Relaxation rate of a facilitated spin chain

In equilibrium the sites of an infinite chain independently hold 0 or 1, with probabilities 2/3 and 1/3. Site i is redrawn at rate 1 if at least one of the sets {i − 2}, {i + 1} and {i + 2} holds only 1's, and is frozen otherwise. Bound the generator's gap Δ.

All bounds are rounded outwards (lower ones down, upper ones up). The percentage width comes from the printed bounds.

Minus the generator is H = Σhᵢ, where hᵢ = g(1 − average over site i), and the rate g depends on the context, which is written with a dot for that site. A site with 11 on its right is always mobile, so that string can spread to free any site, and only constants are invariant.

On 2 free sites (in parentheses) between fixed ones, the nonzero blocks of H are
00(00,01,10,11)01 (and 2 more with this spectrum): [[1,−1,0,0], [−2,3,0,−1], [0,0,1,−1], [0,−2,−2,4]]/3, characteristic polynomial x(x − 1)(3x² − 6x + 1), eigenvalues 0, (3 − √6)/3, 1, (3 + √6)/3
00(00,01,10,11)10 (and 10 more with this spectrum): [[2,−1,−1,0], [−2,3,0,−1], [−2,0,3,−1], [0,−2,−2,4]]/3, eigenvalues 0, 1 (×2), 2
00(01,11)00 (and 2 more with this spectrum): [[1,−1], [−2,2]]/3, eigenvalues 0, 1

On 3 free sites, the slowest blocks of H are
00(001,010,011,100,101,110,111)00: [[2,0,−1,0,−1,0,0], [0,1,0,0,0,−1,0], [−2,0,3,0,0,0,−1], [0,0,0,1,−1,0,0], [−2,0,0,−2,5,0,−1], [0,−2,0,0,0,3,−1], [0,0,−2,0,−2,−2,6]]/3, characteristic polynomial x(x − 1)(9x² − 12x + 1)(27x³ − 126x² + 159x − 38), eigenvalues 0, (2 − √3)/3, 0.310, 1, (2 + √3)/3, …
10(000,001,010,011,100,101,110,111)00: [[1,0,0,0,−1,0,0,0], [0,2,0,−1,0,−1,0,0], [0,0,1,0,0,0,−1,0], [0,−2,0,3,0,0,0,−1], [−2,0,0,0,3,−1,0,0], [0,−2,0,0,−2,5,0,−1], [0,0,−2,0,0,0,3,−1], [0,0,0,−2,0,−2,−2,6]]/3, characteristic polynomial x(x − 1)²(3x² − 6x + 1)(9x³ − 36x² + 33x − 2), eigenvalues 0, 0.0652, (3 − √6)/3, 1 (×2), 1.29, …

Upper bounds. A test function Σₓe^(ikx)uₓ gives Δ ≤ f/S, its Dirichlet form over its variance, per site. Below, [w] is 1 where the string w occurs and 0 elsewhere. For u = [000000] at k = 0, f sums probability × rate × |change|² over one direction of each move that contributes: 00000(1→0)01 64/6561 × 2/3 × 4; 00000(1→0)1 32/2187 × 2/3 × 1; 10000(1→0)01 32/6561 × 2/3 × 1; 10(1→0)00000 64/6561 × 2/3 × 4; 10(1→0)00001 32/6561 × 2/3 × 1; 11(1→0)00000 32/6561 × 2/3 × 1. S is the Fourier sum of the covariances at all distances, and both come from unrounded values. The best few distinct bounds from each length of string, with k the best multiple of π/2 or π/3 for each u:
u | mean | covariance at distance 0, 1, … | k | S | f | Δ ≤
[0] | 2/3 | 2/9 | 0 | 2/9 | 38/243 | 19/27
[00] | 4/9 | 20/81, 8/81 | 0 | 4/9 | 8/27 | 2/3
[10] | 2/9 | 14/81, −4/81 | π | 22/81 | 46/243 | 23/33
[000] | 8/27 | 152/729, 80/729, 32/729 | 0 | 376/729 | 56/243 | 21/47
[100] | 4/27 | 92/729, −16/729, −16/729 | π | 92/729 | 64/729 | 16/23
[0000] | 16/81 | 1040/6561, 608/6561, 320/6561, 128/6561 | 0 | 3152/6561 | 352/2187 | 66/197
[00000] | 32/243 | 0.114, 0.0704, 0.0412, 0.0217, … | 0 | 7840/19683 | 704/6561 | 66/245
[000000] | 64/729 | 0.0801, 0.0508, 0.0313, 0.0183, … | 0 | 0.308 | 0.0715 | 0.233
Optimizing u on 2, 3, 7, 9 sites (2, 4, 64, 256 parameters, 0.4 s) gives Δ ≤ 0.655, 0.347, 0.160, 0.134 at k = 0.

Lower bounds. Let εₘ be the least nonzero level of m consecutive terms with the worst fixed boundary. Terms more than 2 apart commute, so their products are ≥ 0, and ‖h‖ ≤ 1. Squaring the block and adding its translates, as Knabe did, then gives Δ ≥ (mεₘ − 2²)/(m − 2), which no length below makes positive. More flexibly, a semidefinite program makes Σᵢⱼhᵢhⱼ/(m − |i − j|) − γΣhᵢ/m + Y⊗1 − 1⊗Y ≥ 0 on the block, where Y acts on the excited states of m − 1 terms, within each class of strings that they connect. Over all translates Y cancels and only distant products are missing, so H² ≥ γH and Δ ≥ γ.
m | largest matrix | εₘ ≥ | that boundary | unknowns in Y | γ | seconds
3 | 8 | 0.0651 | 10…00 | 87 | fails (≈ −0.45) | 0.05
4 | 16 | 0.0524 | 10…00 | 441 | fails (≈ −0.17) | 0.1
5 | 32 | 0.0656 | 10…00 | 1905 | 0.0144 | 2
6 | 64 | 0.0553 | 10…00 | 7905 | 0.0247 | 100
7 | 128 | 0.0551 | 10…00 | – | not run | 0.1
8 | 256 | 0.0502 | 10…00 | – | not run | 0.5

What mattered at m = 5. Each version of that inequality is limited by a worst block state (uncertified), whose products at distance 0, 1, … add up to about the best γ, in units of its energy. With Y = 0 it has 18, 2, 53, 1, 26% of its energy on successive terms, whereas Y forces equal shares.
version | % of its energy in the leading contexts | products by distance | γ
Y = 0 | 10·00: 65, 10·01: 10, 11·00: 7, 00·01: 4, the rest: 14 | 1.000, −0.063, −1.410, 0.019, 0.054 | none
no products beyond distance 2 | 00·01: 42, 10·00: 22, 00·10: 11, 10·01: 8, the rest: 17 | 1.000, −0.153, −1.031 | none
full | 00·01: 38, 10·00: 34, 00·10: 7, 10·01: 5, the rest: 16 | 1.0000, −0.1017, −0.9681, 0.0460, 0.0382 | 0.0144

So 0.0247 ≤ Δ ≤ 0.134, a width of 82% of the upper bound.